Anharmonic zero-point energy of carbonyl fluoride

In dimensionless normal coordinates q ∈ ℝ⁶, without rotational and Coriolis terms, model carbonyl fluoride (SMILES O=C(F)F) by H = Σωᵢ(pᵢ² + qᵢ²)/2 + V₃ + V₄ + 0.06Σqᵢ⁶, with pᵢ = −i∂ᵢ. In cm⁻¹, ω₁ = 1967 (C–O stretch), ω₂ = 1228 (C–F stretch), ω₃ = 966 (C–F stretch), ω₄ = 779 (bend), ω₅ = 617 (bend) and ω₆ = 580 (bend), and

V₃ = −103q₁³ − 76q₁²q₃ + 117q₁q₂² + 28(q₁q₃² + q₁q₅²) + 27q₁q₃q₆ + 47q₁q₄² − 143q₂²q₃ − 79q₂q₃q₅ − 32q₃³ + 20q₃q₄² − 19q₃q₅² − 16q₃q₆² − 11q₆³,
V₄ = 8.1q₁⁴ − 0.8q₁²q₂² + 2.8q₁²q₃² − 18q₁²q₄² − 10q₁²q₅² − 0.4q₁²q₆² − 24q₁q₂²q₃ + 3.6q₂⁴ + 17q₂²q₃² − 6.8q₂²q₄² + 3.1q₂²q₅² − 5.2q₂²q₆² + 1.3q₃⁴ − 3.7q₃²q₄² + 1.4q₃²q₅² + 0.84q₄⁴ + 0.69q₄²q₅² − 0.57q₄²q₆² + 0.61q₅⁴ + 0.41q₆⁴.

These are the leading terms, rounded, of a fit to B3LYP/def2-TZVPP gradients, and the sextic wall is added by hand. Bound the lowest eigenvalue E. All claims are about this model, not about experiment.

Bounds, including any figure marked "at least", are rounded outwards (lower ones down, upper ones up), and the threshold for t is rounded up. Widths and percentages come from the printed numbers.

The wall is needed. Without it, the potential along q = t(1, 0, 0, 0, 1, 0) is 1292t² − 75t³ − 1.29t⁴, negative beyond t = 14.0, so a wave packet moved out there has arbitrarily low energy.

The harmonic ground state has energy 3068.5, plus ¾(8.1 + 3.6 + 1.3 + 0.84 + 0.61 + 0.41) + ¼(−0.8 + 2.8 − 18 − 10 − 0.4 + 17 − 6.8 + 3.1 − 5.2 − 3.7 + 1.4 + 0.69 − 0.57) = 6.025 from V₄ and 0.675 from the wall. So E ≤ 3075.2. At second order, V₃'s mean slopes lower this by 44.5²/3934 + 165²/1932 + 16.5²/1160 = 14.83, and its three-quantum states by 4.91 (1.49 from q₂²q₃). The result, 3055.46, is no bound.

For polynomials Wᵢ(q), ‖(∂ᵢ + Wᵢ)ψ‖² ≥ 0 says that pᵢ² ≥ ∂ᵢWᵢ − Wᵢ². So E ≥ L if the potential plus Σωᵢ(∂ᵢWᵢ − Wᵢ²)/2 − L is a sum of squares. A semidefinite program finds W and Gram matrices of sizes 36, 26, 14 and 8, which are then made exact and checked. The slack is the distance from L to the best upper bound, 3055.69, relative to the 19.5 by which the harmonic state lies above that.

terms in Wᵢ | coefficients | L | slack | time
linear | 17 | 1661.1 | 7150% | 700 ms
linear, and qᵢ², qᵢ³ | 26 | 2733.8 | 1650% | 500 ms
any quadratic (without qᵢ³) | 62 | 2471.9 | 2990% | 700 ms
cubic in qᵢ and one other mode | 102 | 3009.6 | 236% | 700 ms
any cubic | 174 | 3053.6 | 11% | 1.2 s

Ritz's method gives E ≤ 3060.56 with up to 2 quanta (28 states), 3055.72 with up to 4 quanta (210 states) and 3055.69 with up to 6 quanta (924 states). Up to 10 quanta change none of these digits.

The last certificate's largest terms are

W₁ ≈ 0.997q₁ − 0.052q₁² − 0.028q₁q₃ − 0.019
W₂ ≈ 1.001q₂ − 0.088q₂q₃ + 0.064q₁q₂ − 0.015q₃q₅
W₃ ≈ 0.999q₃ − 0.122 − 0.035q₂² − 0.033q₃²
W₄ ≈ 0.994q₄ + 0.031q₁q₄ + 0.016q₃q₄ − 0.011q₁²q₄
W₅ ≈ 0.997q₅ − 0.076q₂q₃ + 0.032q₁q₂ + 0.021q₁q₅
W₆ ≈ 0.998q₆ − 0.019q₆² − 0.015q₃q₆ − 0.015

To first order, −143q₂²q₃ calls for 2·(−143)/3422 = −0.084 as the coefficient of q₂q₃ in W₂; the optimum has −0.088. The dual program is a relaxation: it minimizes the energy over moments of q that obey just these inequalities. The next table gives the fall in L when one Wᵢ alone is kept linear, and uncertified moments for linear W / cubic W / the best Ritz state.

mode | loss | ⟨q⟩ | ⟨q²⟩ | ⟨q⁴⟩
1 (1967) | 270 | 0.025 / 0.023 / 0.023 | 1.281 / 0.508 / 0.507 | 92.33 / 0.71 / 0.77
2 (1228) | 60 | 0 | 1.012 / 0.509 / 0.508 | 60.01 / 0.64 / 0.77
3 (966) | 49 | 0.056 / 0.171 / 0.170 | 0.876 / 0.536 / 0.534 | 51.07 / 0.78 / 0.87
4 (779) | 57 | 0 | 1.529 / 0.506 / 0.505 | 114.79 / 0.78 / 0.76
5 (617) | 0.63 | 0 | 0.970 / 0.503 / 0.503 | 45.55 / 0.76 / 0.76
6 (580) | 13 | −0.014 / 0.029 / 0.029 | 0.765 / 0.506 / 0.506 | 29.36 / 0.77 / 0.77

Of the first row's slack, the second row (one-mode terms) removes 77%, and the fourth (those and pairs of modes) 97%. For this model of carbonyl fluoride, 3053.6 ≤ E ≤ 3055.69, a width of 0.068% of E. The harmonic value 3068.5 is too high by at least 12, and the second-order one is not excluded. With the wall raised from 0.06, the same methods give [3055.3, 3057.2] (width 1.9) at 0.18 and [3058.7, 3062.1] (width 3.4) at 0.6.

Gaps and ratios use the printed bounds unless stated. Intermediate decimals and uncertified values are each rounded from full precision. The final lower bound is the row 'any cubic', and needs its whole certificate, not just the terms printed.